Classical Heisenberg spins on the centred rectangular lattice, with J₁, J₂, J₃, J₅ and J₆

The infinite centred rectangular lattice consists of the integer points (x, y) with x + y even, with metric R² = x² + 2y². Each site has a classical unit vector S in three dimensions, and H = Σ J Sᵢ·Sⱼ, counting each pair once, with couplings labelled by symmetry class.

class | R² | example | pairs per site
1 | 3 | (0,0) to (1,1) | 2
2 | 4 | (0,0) to (2,0) | 1
3 | 8 | (0,0) to (0,2) | 1
5 | 12 | (0,0) to (2,2) | 2
6 | 16 | (0,0) to (4,0) | 1

Bound the ground-state energy per site, E₀, for (J₁, J₂, J₃, J₅, J₆) = (6, −1, 6, 4, −3), (4, 2, 2, 1, −1), (−10, −6, 5, −3, 4) and (−3, 1, −1, 1, −1).

Decimal bounds are rounded outwards (lower ones down, upper ones up). The field that saturates the spins is rounded up, and gaps come from the printed bounds.

The Luttinger–Tisza method relaxes |S| = 1 on every site to ⟨|S|²⟩ = 1 on average. The energy is then a quadratic form in Fourier modes, so E₀ ≥ min λ(k), where λ is Λ = ½ Σ J e^(ik·r), summed over the separations r. Here k·r = ux + vy.
Λ = 2J₁ cos u cos v + J₂ cos 2u + J₃ cos 2v + 2J₅ cos 2u cos 2v + J₆ cos 4u

Symmetric points of the zone give:
k₁ = (0°, 0°): 2J₁ + J₂ + J₃ + 2J₅ + J₆
k₂ = (90°, 90°): 2J₅ + J₆ − J₂ − J₃
k₃ = (0°, 180°): J₂ + J₃ + 2J₅ + J₆ − 2J₁

For (6, −1, 6, 4, −3), in terms of each class's mean C = ⟨Sᵢ·Sⱼ⟩, the energy per site is E = 12C₁ − C₂ + 6C₃ + 8C₅ − 3C₆ ≥ −30. A squared sum of the spins a, b, c, … of a cluster is never negative, and averaging it over the cluster's symmetry images constrains these means. Brackets give the classes of its pairs. Elaborate squares can do better than simple ones, but are listed only where they match the best bound from λ.
On the 4-site cluster a (0,0), b (2,0), c (1,1), d (0,2) [ac, bc, cd in class 1; ab in 2; ad in 3; bd in 5], L₁ = ⟨|a + b + c + 2d|²⟩ = 7 + 8C₁ + 2C₂ + 4C₃ + 4C₅ ≥ 0. So E + 39/2 = (3/2)L₁ + 4(1 − C₂) + 2(1 + C₅) + 3(1 − C₆) ≥ 0.
In floating point, λ = 22, 0, −2 at the symmetric points. A numerical search suggests the line k = (0, q). Along it, with t = cos q, λ = 28t² + 12t − 18, which is least at t = −3/14, where it is −135/7. The least found is −135/7, at k = (0°, 102.4°). A grid of N steps along each reciprocal period misses at most B(2π/N)²/8, where B sums bounds on Λ's second derivatives in those phases. With B = 82, the grids N = 8, 64, 8192 (refined only where needed, in interval arithmetic) have the least λ = −18, −19.2754, −19.2857, and so prove E₀ ≥ −24.4, −19.375, −19.2858.
Coplanar spins at azimuth k·r on the site at r, with k = (0°, 102.4°), all at polar angle 90° (as whenever none is given), have C = (−0.2147353, 1, −0.9077775, −0.9077775, 1) and E ≤ −19.2857. So −19.2858 ≤ E₀ ≤ −19.2857. Relative to the size of the upper bound, the gaps were 56% (bonds), 1.1% (squares) and 0.00052% (Luttinger–Tisza, all from the grid and rounding). The lower bound used only ⟨|S|²⟩ = 1, so it holds for every mode. The uniform mode has eigenvalue 22, so at magnetization M, E ≥ −19.2858 + 41.2858M², and a field h ≥ 82.58, which adds −hM, saturates the spins.

For (4, 2, 2, 1, −1), E = 8C₁ + 2C₂ + 2C₃ + 2C₅ − C₆ ≥ −15.
On the 5-site cluster a (0,0), b (2,0), c (1,1), d (0,2), e (2,2) [ac, bc, cd, ce in 1; ab, de in 2; ad, be in 3; ae, bd in 5], ⟨|a + b + 2c + d + e|²⟩ = 8 + 16C₁ + 4C₂ + 4C₃ + 4C₅, so L₂ = 2 + 4C₁ + C₂ + C₃ + C₅ ≥ 0. So E + 5 = 2L₂ + (1 − C₆) ≥ 0.
Here λ = 13, −3, −3 at the symmetric points. A numerical search suggests the line k = (0, q). Along it, with t = cos q, λ = 8t² + 8t − 3, which is least at t = −1/2, where it is −5. The least found is −5, at k = (0°, 120°).
Coplanar spins with k = (0°, 120°) have C = (−1/2, 1, −1/2, −1/2, 1) and E = −5. So E₀ = −5. The gaps were 200% (bonds) and 0 (squares).

For (−10, −6, 5, −3, 4), E = −20C₁ − 6C₂ + 5C₃ − 6C₅ + 4C₆ ≥ −41.
On (−2,0), (2,0), (0,2) [ac, bc in 5; ab in 6], ⟨|a + b − 2c|²⟩ = 6 − 8C₅ + 2C₆, so L₃ = 3 − 4C₅ + C₆ ≥ 0.
On (−2,0), (0,0), (2,0) [ab, bc in 2; ac in 6], ⟨|2b − a − c|²⟩ = 6 − 8C₂ + 2C₆, so L₄ = 3 − 4C₂ + C₆ ≥ 0.
On the rhombus a (1,−1), b (0,0), c (2,0), d (1,1) [ab, ac, bd, cd in 1; bc in 2; ad in 3], ⟨|b + c − a − d|²⟩ = 4 − 8C₁ + 2C₂ + 2C₃, so L₅ = 2 − 4C₁ + C₂ + C₃ ≥ 0. So E + 23 = (3/2)L₃ + (11/4)L₄ + 5L₅ + (1/4)(1 − C₆) ≥ 0.
Here λ = −23, −1, 17 at the symmetric points. The least found is −23, at k₁.
Collinear spins with k = (0°, 0°) have C = (1, 1, 1, 1, 1) and E = −23. So E₀ = −23. The gaps were 78% (bonds) and 0 (squares).

For (−3, 1, −1, 1, −1), E = −6C₁ + C₂ − C₃ + 2C₅ − C₆ ≥ −11.
On (0,0), (2,0), (1,1) [ac, bc in 1; ab in 2], L₆ = ⟨|a + b − c|²⟩ = 3 − 4C₁ + 2C₂ ≥ 0.
On (0,0), (1,1), (2,2) [ab, bc in 1; ac in 5], L₇ = ⟨|a − b + c|²⟩ = 3 − 4C₁ + 2C₅ ≥ 0. So E + 13/2 = (1/2)L₆ + L₇ + (1 − C₃) + (1 − C₆) ≥ 0.
Here λ = −5, 1, 7 at the symmetric points. A numerical search suggests the line k = (q, 0). Along it, with t = cos q, λ = −8t⁴ + 14t² − 6t − 5, which is least at t = 0.2278. The least found is −5.6618, at k = (76.8°, 0°). With B = 26, the grids N = 8, 64, 8192 have the least λ = −5, −5.6493, −5.6618, and so prove E₀ ≥ −7.1, −5.681, −5.6619.
Coplanar spins with k = (76.8°, 0°) have C = (0.22835, −0.89571, 1, −0.89571, 0.60460) and E ≤ −5.6618. So −5.6619 ≤ E₀ ≤ −5.6618. The gaps were 94% (bonds), 15% (squares) and 0.0018% (Luttinger–Tisza, all from the grid and rounding).